Entropy of a five-state model with exclusions on the square lattice

Each site of the infinite square lattice is in one of the states a, b, c, d, e. Nearest neighbours must form one of the pairs aa, ab, ac, bb, bd, ce, de, in either order. All allowed configurations have weight 1. Bound κ = lim Z^(1/N), where Z sums these weights on a rectangle of N sites with free boundaries. The entropy per site is ln κ.

Bounds are rounded outwards (lower ones down, upper ones up). Gaps and percentages come from the printed numbers.

Let λₙ and μₙ be the growth factors of Z per row on an open strip and on a cylinder, with rows of n sites. Building Z column by column instead uses a matrix S that is symmetric, because the weights are mirror symmetric. Rayleigh's principle for S, with half of a strip as trial vector, gives κ^(n−m) ≥ λₙ/λₘ for odd m < n, and tr Sⁿ gives κⁿ ≤ μₙ for even n (Calkin–Wilf).

Each growth factor is the top eigenvalue of a transfer matrix T. Rows equivalent under spatial symmetry or exchanging a with b and c with d form one class, as do those joined by a slash, which continue alike. Entry (i, j) sums the weights of all rows of class j that can follow one of class i. Rows that are forbidden, or that nothing can follow, are left out.

Strip of 1, on a, c, e: T = [2 1 0; 1 0 1; 0 2 0] has the characteristic factor x² − x − 4, so λ₁ = (1 + √17)/2 ≈ 2.5616.
Strip of 2, on aa/ab, ac, ce: T = [4 2 0; 2 1 1; 0 1 2] has the characteristic factor x³ − 7x² + 9x + 4, so λ₂ ≈ 5.0687. Closing it changes nothing, so μ₂ = λ₂.
Strip of 3, on aaa/aba, aab, aac, abd, aca, ace, cac, cec, ced, ece: T = [4 4 2 2 1 0 1 0 0 0; 4 4 2 2 1 0 0 0 0 0; 2 2 1 0 1 1 0 0 0 0; 2 2 0 1 1 1 0 0 0 0; 2 2 2 2 0 0 1 1 0 0; 0 0 1 1 0 0 1 1 1 0; 2 0 0 0 1 2 0 0 0 1; 0 0 0 0 1 2 0 0 0 2; 0 0 0 0 0 2 0 0 0 2; 0 0 0 0 0 0 1 2 2 0] maps (274, 267, 132, 132, 160, 35, 74, 24, 9, 13) to (2926, 2852, 1409, 1409, 1708, 371, 791, 256, 96, 140), so 371/35 ≤ λ₃ ≤ 140/13. Numerically, λ₃ ≈ 10.678.
Cylinder of 3, on aaa, aab, aac: T = [2 6 3; 2 6 3; 1 3 2] has the characteristic factor x² − 10x + 4, so μ₃ = 5 + √21 ≈ 9.5826.
Cylinder of 4, on aaaa/abab, aaab, aaac, aabb, abac, acac, acec, cece, cede: T = [4 8 4 4 4 2 0 0 0; 4 8 4 4 4 1 0 0 0; 2 4 3 2 2 1 1 0 0; 4 8 4 4 4 0 0 0 0; 2 4 2 2 3 1 1 0 0; 2 2 2 0 2 1 2 1 0; 0 0 1 0 1 1 2 1 1; 0 0 0 0 0 1 2 2 2; 0 0 0 0 0 0 2 2 2], so μ₄ ≈ 20.626.

Each eigenvalue lies between a Rayleigh quotient and the largest ratio (Tv)ᵢ/vᵢ of a positive vector (Collatz–Wielandt), and what follows uses those enclosures unrounded, or the exact values. The table takes the best m, and gives the least gap so far in ln κ over the entropy, Δ ≈ 0.754 per site. The time at n = 5 includes finding μ₅.
n | m | κ ≥ | κ ≤ | gap/Δ | time
2 | 1 | 1.9787 | 2.2514 | 17% | <0.01 s
3 | 1 | 2.0417 | – | 13% | <0.01 s
4 | 3 | 2.1233 | 2.1311 | 0.49% | 0.02 s
5 | 3 | 2.1242 | – | 0.43% | 0.07 s
6 | 5 | 2.12543 | 2.12587 | 0.027% | 0.5 s
7 | 5 | 2.12545 | – | 0.026% | 0.6 s
8 | 7 | 2.125469 | 2.125505 | 0.0022% | 15 s

Parity matters here: μ₃^(1/3) = 2.1240 is below κ. In ln κ, the row n = 4 lies 0.14% of Δ below the best lower bound and 0.35% above the best upper one, whereas the naive λ₄^(1/4) = 2.182 lies 3.5% above the upper.

Altogether 0.753992 ≤ ln κ ≤ 0.754010. Averaging each interaction independently, like Pauling, gives κ ≈ 5 × (12/25)² = 1.1520, whose logarithm lies 81% of Δ below the lower bound.